Raising a lower bound with many small moment matrices: two As–H σ bonds of arsine with its As–H4 bond stretched to 2.00 Å

Arsine (AsH₃, SMILES [AsH3]), with its As–H4 bond stretched from 1.50 to 2.00 Å. Bond lengths in Å: As–H2 1.50. We keep 4 electrons in 4 localized RHF/def2-SVP orbitals, and freeze the other 32. Filled in the mean field: 1 = σ(As–H2), 2 = σ(As–H4). Empty: 3 = σ*(As–H4), 4 = σ*(As–H2).

Let a_p and b_p remove an up and a down electron from orbital p, and E_pq = a_p†a_q + b_p†b_q. Then H = Σ h_pq E_pq + ½ Σ (pq|rs) (E_pq E_rs − δ_qr E_ps) is defined by these rounded integrals, with h_pq = h_qp and (pq|rs) = (qp|rs) = (rs|pq). Any others are set to zero. That can drop small repulsion integrals, apart from their mean field, which we add to h. With that and the rounding, this H is only a model of the active space. Energies are in millihartree.
h11 = −1707, h22 = −1439, h33 = −1127, h44 = −1050, h12 = −67, h13 = −43, h14 = 32, h23 = −26, h24 = −42, h34 = −18
(11|11) = 578, (11|22) = 272, (11|33) = 287, (11|44) = 489, (22|22) = 465, (22|33) = 423, (22|44) = 272, (33|33) = 422, (33|44) = 287, (44|44) = 464
(12|12) = 9, (13|13) = 12, (14|14) = 120, (23|23) = 127, (24|24) = 10, (34|34) = 13
(11|12) = 4, (11|13) = 7, (11|14) = −84, (11|23) = 55, (11|24) = 18, (11|34) = 11, (22|12) = 14, (22|13) = 18, (22|14) = 30, (22|23) = −74, (22|24) = 9, (22|34) = 15, (33|12) = 7, (33|13) = 11, (33|14) = 36, (33|23) = −58, (33|24) = 4, (33|34) = 8, (44|13) = 3, (44|14) = −71, (44|23) = 55, (44|24) = 12, (44|34) = 5
(12|13) = 9, (12|14) = 4, (12|24) = 7, (12|34) = 8, (13|14) = 3, (13|23) = −3, (13|24) = 8, (13|34) = 11, (14|23) = 15, (14|24) = −5, (14|34) = −3, (23|24) = 4, (23|34) = −5, (24|34) = 10

E₀ is the lowest energy of this finite-basis H for N↑ = 2 up and N↓ = 2 down electrons. Write u_p = a_p†a_p and d_p = b_p†b_p for the occupations. ⟨H⟩ is linear in the moments, the expectation values of normal-ordered products, which make up the reduced density matrices (RDMs). As H is real, we can take the state to be real, so that a product and its adjoint have the same moment. We also average every state over exchanging up and down, so that ⟨d1⟩ = ⟨u1⟩ and so on. Minimizing ⟨H⟩ over all values of the moments that meet a chosen set of necessary conditions is a semidefinite program, and gives a lower bound (the variational 2-RDM method, or bootstrap).

The N-representability conditions that we impose are:
- Sum rules: ⟨(N↑ − 2)X⟩ = ⟨(N↓ − 2)X⟩ = 0, where X is 1, a_p†a_q or b_p†b_q.
- Box bounds: a product of occupations has a moment between 0 and 1, and any other moment is within ±0.5.
- ⟨A†A⟩ ≥ 0 for each single operator A that is a product of one or two creators or annihilators.
- The square O†O has ⟨O†O⟩ ≥ 0 for every real combination O of the operators in a chosen basis, so that their moment matrix ⟨A†B⟩ is positive semidefinite. It has a block for each way of changing N↑ and N↓, up to exchanging them: a†a (with b†b and 1), a†b, aa, ba, a†a†, a†b†, a and a†. Complete blocks give the P (pair), Q (hole pair) and G (particle–hole) conditions.

This H is small enough to diagonalize, so we do that first. To make a trial state, we take the main kets of the exact lowest state, and optimize and round their amplitudes. This trial state, which we don't normalize, gives an upper bound. In its kets, pq creates the singlet pair a_p†b_q† + a_q†b_p†, and pp creates a_p†b_p†.
ψ = 200|11 22⟩ − 39|11 33⟩ − 20|22 44⟩ + 4|33 44⟩ − 3|12 33⟩ + 3|12 34⟩ − 2|12 44⟩ − |22 33⟩
Its energy is U ≈ −4216.605, and its correlation energy, counted from its first ket, is 38. The orbitals hold 1.98, 1.93, 0.07 and 0.02 electrons. By the gap we mean U minus the lower bound, and by a gain or loss a rise or fall of the lower bound. We also solve with complete blocks beforehand, and use that bound and E₀ to judge our progress and decide when to stop.

We start with these operators in the basis:
Complete blocks: aa, ba, a†a†, a†b†
The bound is then −4226.64.

Small matrices are cheaper than large ones, so instead of enlarging that basis we now choose small sets of operators of one type, and require each set's own moment matrix to be positive semidefinite. Sets may overlap. A step can start a new set, extend one, or merge two, and its cost is the number of new entries below the diagonal. At each step we look for moves that would rule out the current minimizer, and shortlist them by cheap estimates that use ψ. We try each candidate by solving again, and keep the one that gains most for its cost. Those that we show or work through are picked afterwards: the best of each sort of move, and a random sample of the others. Choices are made before rounding, and ties or very near ties are broken arbitrarily. Gains, losses and computed bounds follow from the rounded gaps, so a very small gain or loss shows as zero. Moments, matrix entries, weights and other diagnostics are each rounded from unrounded values, so they can disagree in the last digits, or show as zero when small. Numbers are computed in floating point unless they are called proved. Proved bounds are rounded outwards, and the windows between them come from the printed numbers, as do percentages. By the minimizer we mean the optimal moments, taken near their analytic centre if they aren't unique.

Steps 1 to 6, showing only what we keep:
step | gap | choice | cost | gain
1 | 10.03 | start {a2†a3, b1†b4, b3†b2} | 3 | 2.48
2 | 7.55 | add b4†b1 to {a2†a3, b1†b4, b3†b2} | 3 | 2.31
3 | 5.24 | start {a3†b3, a4†b4} | 1 | 0.53
4 | 4.71 | add a1†a4 to {a2†a3, b1†b4, b3†b2, b4†b1} | 4 | 0.71
5 | 4.00 | start {a1†b4, a3†b2, a4†b1} | 3 | 0.58
6 | 3.42 | add a4†a1 to {a1†a4, a2†a3, b1†b4, b3†b2, b4†b1} | 5 | 0.82

The dual solution is a certificate: it writes ⟨H⟩ as the bound plus nonnegative terms, such as weighted squares. A term's slack is its value in ψ, so the slacks add up to the gap and show where the bound, or ψ, falls short. In a tight certificate, an operator's square can therefore have a large weight only if the operator nearly annihilates ψ. A certificate's split into squares isn't unique, so squares that we quote in different places can come from different splits.

Step 7. The gap is 2.597. We try 18 candidates, and show 7.
Slack in each block or other part of the certificate, leaving out any that rounds to zero: a†a 0.47, a†b 0.17, aa 0.14, ba 0.97, a†a† 0.14, a†b† 0.71.
The off-diagonal moments that lower the minimizer's energy most, relative to ψ, are ⟨d2a2†a3⟩ = 0.007 (0.000 in ψ; coefficient −296 in ⟨H⟩, counting every term with this moment), ⟨a1†b2†b3a4⟩ = −0.036 (−0.015 in ψ; coefficient 60 in ⟨H⟩) and ⟨u3a1†a4⟩ = −0.010 (0.000 in ψ; coefficient 100 in ⟨H⟩).
The minimizer has ⟨a1†b3†b4a3⟩ = −0.010 (0.000 in ψ; coefficient 44 in ⟨H⟩). For A = a3†b3 and B = a1†b4,
⟨A†A⟩ = ⟨u3⟩ − ⟨u3d3⟩ = 0.001
⟨A†B⟩ = −⟨a1†b3†b4a3⟩ = 0.0105, ⟨B†B⟩ = ⟨u4⟩ − ⟨u1d4⟩ = 0.012
So O = A − 0.6B has ⟨O†O⟩ = −0.0073, against 0.0041 in ψ.
candidate | a violated O | ⟨O†O⟩ | in ψ | cost | gain
merge {a3†b3, a4†b4} and {a1†b4, a3†b2, a4†b1} | a1†b4 − a3†b3 − 0.1 a4†b1 − 0.03 a3†b2 | −0.018 | 0.0008 | 6 | 0.074
add b2†b3 to {a1†a4, a2†a3, a4†a1, b1†b4, b3†b2, b4†b1} | a1†a4 + b1†b4 − 0.3 a2†a3 − 0.3 b2†b3 + 0.1 a4†a1 + 0.1 b4†b1 | −0.0017 | 0.0040 | 6 | 0.138
add b4†b2 to {a1†a4, a2†a3, a4†a1, b1†b4, b3†b2, b4†b1} | a1†a4 − 0.2 a2†a3 + 0.1 b4†b1 − 0.02 b4†b2 | −0.00034 | 0.00069 | 6 | 0.122
add a2†b3 to {a1†b4, a3†b2, a4†b1} | a1†b4 + a2†b3 − 0.2 a3†b2 − 0.1 a4†b1 | −0.011 | 0.0006 | 3 | 0.074
add a2†b4 to {a1†b4, a3†b2, a4†b1} | a1†b4 − 0.2 a2†b4 − 0.11 a4†b1 − 0.04 a3†b2 | −0.00026 | 0.00082 | 3 | 0.056
add a4†b2 to {a1†b4, a3†b2, a4†b1} | a1†b4 − 0.1 a4†b1 − 0.04 a3†b2 + 0.02 a4†b2 | −0.00044 | 0.00072 | 3 | 0.099
start {a1†b4, a3†b3} | a3†b3 − 0.6 a1†b4 | −0.0073 | 0.0041 | 1 | 0.040
We start {a1†b4, a3†b3}.

Step 8. The gap is 2.557. We try 18 candidates, and show 6.
Terms with most slack, taking at most one from each block: the square of b4a3 + b3a4 + 0.86 b4a2 + 0.86 b2a4 + … with weight 15 has 0.40; the square of a1†a4 + 0.39 b1†b4 + 0.21 a2†a3 + 0.11 b4†b1 + … with weight 339 has 0.36.
candidate | a violated O | ⟨O†O⟩ | in ψ | cost | gain
merge {a1†b4, a3†b2, a4†b1} and {a1†b4, a3†b3} | a3†b3 − 0.9 a1†b4 + 0.1 a4†b1 | −0.0030 | 0.00078 | 2 | 0.032
add a3†a2 to {a1†a4, a2†a3, a4†a1, b1†b4, b3†b2, b4†b1} | a1†a4 + b1†b4 + 0.1 a4†a1 + 0.1 b4†b1 + 0.05 a3†a2 + 0.05 b3†b2 | −0.0021 | 0.0026 | 6 | 0.151
add a3†b3 to {a1†b4, a3†b2, a4†b1} | a3†b3 − 0.9 a1†b4 + 0.1 a4†b1 | −0.0030 | 0.00078 | 3 | 0.032
add a4†b2 to {a1†b4, a3†b2, a4†b1} | a1†b4 − 0.1 a4†b1 − 0.04 a3†b2 + 0.02 a4†b2 | −0.00049 | 0.00072 | 3 | 0.107
start {a1†b4, a2†b2, a4†b1} | a1†b4 − a2†b2 − 0.1 a4†b1 | −0.014 | 0.0011 | 3 | 0.061
start {a2†b2, a4†b4} | a4†b4 − 0.9 a2†b2 | −0.0056 | 0.0010 | 1 | 0.051
We start {a2†b2, a4†b4}.

Step 9. The gap is 2.506. We try 18 candidates, and show 7.
The minimizer has ⟨a1†b2†b4a2⟩ = −0.010 (0.000 in ψ; coefficient 28 in ⟨H⟩). For A = a2†b2 and B = a1†b4,
⟨A†A⟩ = ⟨u2⟩ − ⟨u2d2⟩ = 0.0011
⟨A†B⟩ = −⟨a1†b2†b4a2⟩ = 0.0100, ⟨B†B⟩ = ⟨u4⟩ − ⟨u1d4⟩ = 0.012
So O = A − 0.6B has ⟨O†O⟩ = −0.0066, against 0.0044 in ψ.
candidate | a violated O | ⟨O†O⟩ | in ψ | cost | gain
merge {a1†b4, a3†b2, a4†b1} and {a1†b4, a3†b3} | a3†b3 − 0.9 a1†b4 + 0.1 a4†b1 | −0.0030 | 0.00078 | 2 | 0.034
merge {a1†b4, a3†b3} and {a2†b2, a4†b4} | a2†b2 − 0.6 a1†b4 − 0.1 a4†b4 | −0.0067 | 0.0044 | 4 | 0.068
add a3†a2 to {a1†a4, a2†a3, a4†a1, b1†b4, b3†b2, b4†b1} | a1†a4 + b1†b4 + 0.1 a4†a1 + 0.1 b4†b1 + 0.05 a3†a2 + 0.05 b3†b2 | −0.0018 | 0.0026 | 6 | 0.108
add a2†b2 to {a1†b4, a3†b2, a4†b1} | a2†b2 − 0.6 a1†b4 | −0.0066 | 0.0044 | 3 | 0.087
add a4†b2 to {a1†b4, a3†b2, a4†b1} | a1†b4 − 0.1 a4†b1 − 0.04 a3†b2 + 0.02 a4†b2 | −0.00045 | 0.00072 | 3 | 0.096
add a2†b2 to {a1†b4, a3†b3} | a2†b2 − 0.6 a1†b4 | −0.0066 | 0.0044 | 2 | 0.058
start {a1†b4, a2†b2} | a2†b2 − 0.6 a1†b4 | −0.0066 | 0.0044 | 1 | 0.038
We start {a1†b4, a2†b2}.

Step 10. The gap is 2.468. We try 18 candidates, and show 5.
The minimizer has ⟨a1†b2†b4a2⟩ = −0.004 (0.000 in ψ; coefficient 28 in ⟨H⟩). For A = a1†b4, B = a2†b2 and C = a4†b1,
⟨A†A⟩ = ⟨u4⟩ − ⟨u1d4⟩ = 0.0121
⟨A†B⟩ = −⟨a1†b2†b4a2⟩ = 0.0038, ⟨B†B⟩ = ⟨u2⟩ − ⟨u2d2⟩ = 0.0012
⟨A†C⟩ = −⟨a1†b1†b4a4⟩ = 0.102, ⟨B†C⟩ = −⟨a1†b2†b4a2⟩ = 0.004, ⟨C†C⟩ = ⟨u1⟩ − ⟨u1d4⟩ = 0.99
So O = A − B − 0.1C has ⟨O†O⟩ = −0.0040, against 0.0011 in ψ.
candidate | a violated O | ⟨O†O⟩ | in ψ | cost | gain
merge {a1†b4, a3†b2, a4†b1} and {a1†b4, a2†b2} | a1†b4 − a2†b2 − 0.1 a4†b1 | −0.0040 | 0.0011 | 2 | 0.049
add b2†b3 to {a1†a4, a2†a3, a4†a1, b1†b4, b3†b2, b4†b1} | a1†a4 + b1†b4 − 0.3 b2†b3 + 0.1 a4†a1 + 0.1 b4†b1 + 0.05 b3†b2 | −0.0015 | 0.0033 | 6 | 0.094
add a4†b2 to {a1†b4, a3†b2, a4†b1} | a1†b4 − 0.1 a4†b1 − 0.04 a3†b2 + 0.02 a4†b2 | −0.00047 | 0.00072 | 3 | 0.103
add a1†b1 to {a1†b4, a3†b3} | a3†b3 − 0.9 a1†b1 | −0.0028 | 0.0010 | 2 | 0.003
start {a1†b1, a3†b3} | a3†b3 − 0.9 a1†b1 | −0.0028 | 0.0010 | 1 | 0.001
We add a4†b2 to {a1†b4, a3†b2, a4†b1}.

Step 11. The gap is 2.365. We try 21 candidates, and show 6.
The minimizer has ⟨a1†b3†b1a3⟩ = −0.0022 (0.0000 in ψ; coefficient 24 in ⟨H⟩). For A = a1†b1 and B = a3†b3,
⟨A†A⟩ = ⟨u1⟩ − ⟨u1d1⟩ = 0.0011
⟨A†B⟩ = −⟨a1†b3†b1a3⟩ = 0.0022, ⟨B†B⟩ = ⟨u3⟩ − ⟨u3d3⟩ = 0.0009
So O = A − B has ⟨O†O⟩ = −0.0024, against 0.0012 in ψ.
candidate | a violated O | ⟨O†O⟩ | in ψ | cost | gain
merge {a1†b4, a3†b3} and {a1†b4, a2†b2} | a2†b2 + a3†b3 − 0.6 a1†b4 | −0.0022 | 0.0048 | 1 | 0.023
merge {a2†b2, a4†b4} and {a1†b4, a3†b2, a4†b1, a4†b2} | a1†b4 − 0.9 a2†b2 − 0.1 a4†b1 − 0.04 a3†b2 + 0.02 a4†b2 | −0.0059 | 0.0013 | 8 | 0.055
add a3†a2 to {a1†a4, a2†a3, a4†a1, b1†b4, b3†b2, b4†b1} | a1†a4 + b1†b4 + 0.1 a4†a1 + 0.1 b4†b1 + 0.05 a3†a2 + 0.05 b3†b2 | −0.0019 | 0.0026 | 6 | 0.114
add a2†b2 to {a1†b4, a3†b3} | a2†b2 + a3†b3 − 0.6 a1†b4 | −0.0022 | 0.0048 | 2 | 0.023
add a2†b2 to {a1†b4, a3†b2, a4†b1, a4†b2} | a1†b4 − a2†b2 − 0.1 a4†b1 | −0.0044 | 0.0011 | 4 | 0.053
start {a1†b1, a3†b3} | a1†b1 − a3†b3 | −0.0024 | 0.0012 | 1 | 0.001
We merge {a1†b4, a3†b3} and {a1†b4, a2†b2}.

Step 12. The gap is 2.342. We try 19 candidates, and show 7.
The minimizer has ⟨a1†b2†b4a2⟩ = −0.0032 (0.0000 in ψ; coefficient 28 in ⟨H⟩). For A = a1†b4, B = a2†b2 and C = a4†b1,
⟨A†A⟩ = ⟨u4⟩ − ⟨u1d4⟩ = 0.0120
⟨A†B⟩ = −⟨a1†b2†b4a2⟩ = 0.0032, ⟨B†B⟩ = ⟨u2⟩ − ⟨u2d2⟩ = 0.0013
⟨A†C⟩ = −⟨a1†b1†b4a4⟩ = 0.102, ⟨B†C⟩ = −⟨a1†b2†b4a2⟩ = 0.003, ⟨C†C⟩ = ⟨u1⟩ − ⟨u1d4⟩ = 0.99
So O = A − B − 0.1C has ⟨O†O⟩ = −0.0030, against 0.0011 in ψ.
candidate | a violated O | ⟨O†O⟩ | in ψ | cost | gain
merge {a3†b3, a4†b4} and {a2†b2, a4†b4} | a4†b4 + 0.7 a3†b3 − 0.6 a2†b2 | −0.00072 | 0.00030 | 1 | 0.010
merge {a1†b4, a3†b2, a4†b1, a4†b2} and {a1†b4, a2†b2, a3†b3} | a1†b4 − 0.9 a2†b2 − 0.6 a3†b3 − 0.1 a4†b1 | −0.0043 | 0.0011 | 6 | 0.064
add a3†a2 to {a1†a4, a2†a3, a4†a1, b1†b4, b3†b2, b4†b1} | a1†a4 + b1†b4 + 0.1 a4†a1 + 0.1 b4†b1 + 0.05 a3†a2 + 0.05 b3†b2 | −0.0018 | 0.0026 | 6 | 0.110
add b4†b2 to {a1†a4, a2†a3, a4†a1, b1†b4, b3†b2, b4†b1} | a1†a4 − 0.2 a2†a3 + 0.1 b4†b1 − 0.016 b4†b2 | −0.00014 | 0.00063 | 6 | 0.062
add a2†b2 to {a1†b4, a3†b2, a4†b1, a4†b2} | a1†b4 − a2†b2 − 0.1 a4†b1 | −0.0030 | 0.0011 | 4 | 0.030
add a1†b1 to {a1†b4, a2†b2, a3†b3} | a1†b1 − a3†b3 | −0.0028 | 0.0012 | 3 | 0.002
start {a1†b4, a2†b2, a4†b1} | a1†b4 − a2†b2 − 0.1 a4†b1 | −0.0030 | 0.0011 | 3 | 0.008
We add a3†a2 to {a1†a4, a2†a3, a4†a1, b1†b4, b3†b2, b4†b1}.

Step 13. The gap is 2.232. We try 21 candidates, and show 6.
The minimizer has ⟨a1†b2†b4a2⟩ = −0.0029 (0.0000 in ψ; coefficient 28 in ⟨H⟩). For A = a2†b2, B = a1†b4 and C = a4†b1,
⟨A†A⟩ = ⟨u2⟩ − ⟨u2d2⟩ = 0.0011
⟨A†B⟩ = −⟨a1†b2†b4a2⟩ = 0.0029, ⟨B†B⟩ = ⟨u4⟩ − ⟨u1d4⟩ = 0.0119
⟨A†C⟩ = −⟨a1†b2†b4a2⟩ = 0.003, ⟨B†C⟩ = −⟨a1†b1†b4a4⟩ = 0.102, ⟨C†C⟩ = ⟨u1⟩ − ⟨u1d4⟩ = 0.99
So O = A − 0.9B + 0.1C has ⟨O†O⟩ = −0.0023, against 0.0011 in ψ.
candidate | a violated O | ⟨O†O⟩ | in ψ | cost | gain
merge {a2†b2, a4†b4} and {a1†b4, a3†b2, a4†b1, a4†b2} | a1†b4 − 0.8 a2†b2 − 0.1 a4†b1 − 0.04 a3†b2 + 0.02 a4†b2 | −0.0039 | 0.0012 | 8 | 0.028
merge {a1†b4, a3†b2, a4†b1, a4†b2} and {a1†b4, a2†b2, a3†b3} | a1†b4 − 0.9 a2†b2 − 0.6 a3†b3 − 0.1 a4†b1 | −0.0039 | 0.0011 | 6 | 0.053
add b4†b2 to {a1†a4, a2†a3, a3†a2, a4†a1, b1†b4, b3†b2, b4†b1} | a1†a4 − 0.2 a2†a3 + 0.1 b4†b1 − 0.02 b4†b2 | −0.00021 | 0.00069 | 7 | 0.068
add a4†b1 to {a1†b4, a2†b2, a3†b3} | a2†b2 − 0.9 a1†b4 + 0.1 a4†b1 | −0.0023 | 0.0011 | 3 | 0.032
start {a1†b1, a2†b2} | a1†b1 + 0.9 a2†b2 | −0.00057 | 0.000007 | 1 | 0.000
start {a1†b4, a2†b2, a4†b1} | a2†b2 − 0.9 a1†b4 + 0.1 a4†b1 | −0.0023 | 0.0011 | 3 | 0.007
We add a4†b1 to {a1†b4, a2†b2, a3†b3}.

Step 14. The gap is 2.200. We try 21 candidates, and show 5.
The minimizer has ⟨a1†b2†b1a3⟩ = −0.0030 (0.0000 in ψ; coefficient 36 in ⟨H⟩). For A = a1†b1, B = a2†b3 and C = a3†b2,
⟨A†A⟩ = ⟨u1⟩ − ⟨u1d1⟩ = 0.0009
⟨A†B⟩ = −⟨a1†b2†b1a3⟩ = 0.0030, ⟨B†B⟩ = ⟨u3⟩ − ⟨u2d3⟩ = 0.0382
⟨A†C⟩ = −⟨a1†b2†b1a3⟩ = 0.0030, ⟨B†C⟩ = −⟨a2†b2†b3a3⟩ = 0.1888, ⟨C†C⟩ = ⟨u2⟩ − ⟨u2d3⟩ = 0.961
So O = A − 0.9B + 0.18C has ⟨O†O⟩ = −0.0025, against 0.0011 in ψ.
candidate | a violated O | ⟨O†O⟩ | in ψ | cost | gain
merge {a1†b4, a3†b2, a4†b1, a4†b2} and {a1†b4, a2†b2, a3†b3, a4†b1} | a1†b4 − 0.7 a2†b2 − 0.2 a3†b3 − 0.1 a4†b1 − 0.04 a3†b2 | −0.0011 | 0.0011 | 4 | 0.021
add a1†a3 to {a1†a4, a2†a3, a3†a2, a4†a1, b1†b4, b3†b2, b4†b1} | a1†a4 + 0.4 a1†a3 − 0.2 a2†a3 + 0.1 b4†b1 | −0.00069 | 0.0010 | 7 | 0.073
add a2†b1 to {a1†b4, a3†b2, a4†b1, a4†b2} | a1†b4 − 0.1 a4†b1 − 0.05 a2†b1 − 0.035 a3†b2 + 0.016 a4†b2 | −0.000078 | 0.00053 | 4 | 0.016
start {a1†b1, a2†b2} | a1†b1 + a2†b2 | −0.0021 | 0 | 1 | 0.003
start {a1†b1, a2†b3, a3†b2} | a1†b1 − 0.9 a2†b3 + 0.18 a3†b2 | −0.0025 | 0.0011 | 3 | 0.008
We add a1†a3 to {a1†a4, a2†a3, a3†a2, a4†a1, b1†b4, b3†b2, b4†b1}.

Step 15. The gap is 2.127. We try 20 candidates, and show 6.
candidate | a violated O | ⟨O†O⟩ | in ψ | cost | gain
merge {a1†b4, a3†b2, a4†b1, a4†b2} and {a1†b4, a2†b2, a3†b3, a4†b1} | a1†b4 − 0.7 a2†b2 − 0.2 a3†b3 − 0.1 a4†b1 − 0.04 a3†b2 | −0.0011 | 0.0011 | 4 | 0.022
add d3 to {a1†a3, a1†a4, a2†a3, a3†a2, a4†a1, b1†b4, b3†b2, b4†b1} | b1†b4 + 0.2 d3 + 0.1 a4†a1 + 0.04 a3†a2 | −0.0020 | 0.0022 | 8 | 0.060
add a1†b1 to {a1†b4, a3†b2, a4†b1, a4†b2} | a1†b4 + 0.3 a1†b1 − 0.1 a4†b1 − 0.04 a3†b2 + 0.015 a4†b2 | −0.00011 | 0.00072 | 4 | 0.022
add a2†b1 to {a1†b4, a3†b2, a4†b1, a4†b2} | a1†b4 − 0.1 a4†b1 − 0.06 a2†b1 − 0.035 a3†b2 + 0.015 a4†b2 | −0.000089 | 0.00056 | 4 | 0.018
start {a1†b1, a2†b2} | a1†b1 + a2†b2 | −0.0013 | 0 | 1 | 0.001
start {a1†b4, a2†b3, a3†b2} | a2†b3 − 0.4 a1†b4 − 0.18 a3†b2 | −0.0012 | 0.0010 | 3 | 0.004
We add d3 to {a1†a3, a1†a4, a2†a3, a3†a2, a4†a1, b1†b4, b3†b2, b4†b1}.

Step 16. The gap is 2.067. We try 21 candidates, and show 7.
candidate | a violated O | ⟨O†O⟩ | in ψ | cost | gain
merge {a1†b4, a3†b2, a4†b1, a4†b2} and {a1†b4, a2†b2, a3†b3, a4†b1} | a1†b4 − 0.6 a3†b3 − 0.5 a2†b2 − 0.1 a4†b1 − 0.03 a3†b2 | −0.00078 | 0.00067 | 4 | 0.021
add u4 to {a1†a3, a1†a4, a2†a3, a3†a2, a4†a1, b1†b4, b3†b2, d3, b4†b1} | a2†a3 − 0.3 u4 + 0.2 b3†b2 + 0.04 b4†b1 | −0.0014 | 0.0019 | 9 | 0.020
add b3†b1 to {a1†a3, a1†a4, a2†a3, a3†a2, a4†a1, b1†b4, b3†b2, d3, b4†b1} | a2†a3 + 0.2 b3†b2 + 0.04 b4†b1 − 0.02 b3†b1 | −0.00025 | 0.00076 | 9 | 0.038
add b4†b2 to {a1†a3, a1†a4, a2†a3, a3†a2, a4†a1, b1†b4, b3†b2, d3, b4†b1} | a1†a4 − 0.2 a2†a3 + 0.1 b4†b1 − 0.02 b4†b2 | −0.00019 | 0.00069 | 9 | 0.050
add a2†b3 to {a1†b4, a2†b2, a3†b3, a4†b1} | a1†b4 − 0.2 a2†b3 − 0.1 a4†b1 | −0.00061 | 0.00069 | 4 | 0.024
start {a1†b1, a3†b3} | a3†b3 − 0.9 a1†b1 | −0.00090 | 0.0010 | 1 | 0.000
start {a1†b4, a2†b3, a3†b2} | a2†b3 − 0.5 a1†b4 − 0.18 a3†b2 | −0.0018 | 0.0016 | 3 | 0.007
We add a2†b3 to {a1†b4, a2†b2, a3†b3, a4†b1}.

Steps 17 to 19, showing only what we keep:
step | gap | choice | cost | gain
17 | 2.043 | add a2†a4 to {a1†a3, a1†a4, a2†a3, a3†a2, a4†a1, b1†b4, b3†b2, d3, b4†b1} | 9 | 0.055
18 | 1.988 | add a2†b1 to {a1†b4, a3†b2, a4†b1, a4†b2} | 4 | 0.021
19 | 1.967 | add u4 to {a1†a3, a1†a4, a2†a3, a2†a4, a3†a2, a4†a1, b1†b4, b3†b2, d3, b4†b1} | 10 | 0.038

We stop here, because our limited search finds no candidate that gains much for its cost, though a wider one might. We end with 5 sets and 77 entries, for which the bound is −4218.534 and the gap is 1.929:
set | loss if removed
a1†a3, a1†a4, a2†a3, a2†a4, a3†a2, a4†a1, u4, b1†b4, b3†b2, d3, b4†b1 | 7.62
a3†b3, a4†b4 | 0.001
a2†b2, a4†b4 | 0.004
a1†b4, a2†b2, a2†b3, a3†b3, a4†b1 | 0.228
a1†b4, a2†b1, a3†b2, a4†b1, a4†b2 | 1.11
Merging all the sets of each type would take 91 entries and leave a gap of 1.913.

Completing every block, which gives all of P, Q and G, would leave a gap of 0.956. Adding the T1 and T2 conditions as well, ⟨O†O + OO†⟩ ≥ 0 for every cubic O, would leave 0.112.

The sum-of-squares certificate for the conditions that we chose, rounded to rational numbers and verified in exact arithmetic, proves E₀ ≥ −4218.534. These are some of its main squares:
weight | operator | slack
462 | a1†a4 + 0.24 b1†b4 + 0.11 a1†a3 + 0.1 b4†b1 + … | 0.34
339 | a1†b4 − 0.1 a4†b1 − 0.04 a3†b2 − 0.03 a2†b1 + … | 0.19
307 | a2†b2† − 0.33 a2†b3† − 0.33 a3†b2† + 0.19 a3†b3† + … | 0.13
239 | b3a3 − 0.35 b3a2 − 0.35 b2a3 + 0.2 b2a2 + … | 0.08
207 | a1†b1† − 0.49 a1†b4† − 0.49 a4†b1† + 0.1 a4†b4† + … | 0.10
101 | a2†a3 + 0.26 a2†a4 + 0.2 b3†b2 + 0.13 b1†b4 + … | 0.07
To see why a1†a4 and b4†b1 go together, note that a1†a4|22 44⟩ = b4†b1|11 22⟩. These kets have amplitudes −20 and 200 in ψ, so they cancel in a1†a4 + 0.1 b4†b1. Its square averages to 0.00031 in ψ, against 0.010 for a1†a4 alone.
Note that a1†b4|22 44⟩ = −a4†b1|11 22⟩. These kets have amplitudes −20 and 200 in ψ, so they cancel in a1†b4 − 0.1 a4†b1. Its square averages to 0.00031 in ψ, against 0.010 for a1†b4 alone.
Note that a2†b2†|11 33⟩ = a3†b3†|11 22⟩. These kets have amplitudes −39 and 200 in ψ, so they cancel in a2†b2† + 0.2 a3†b3†. Its square averages to 0.00003 in ψ, against 0.037 for a2†b2† alone.

With the trial state, we have proved −4218.534 ≤ E₀ ≤ −4216.604, a window of 1.930, or 5.1% of ψ's correlation energy. Our earlier diagonalization gave E₀ ≈ −4216.717, so the lower bound is off by 1.817 and the upper by 0.113.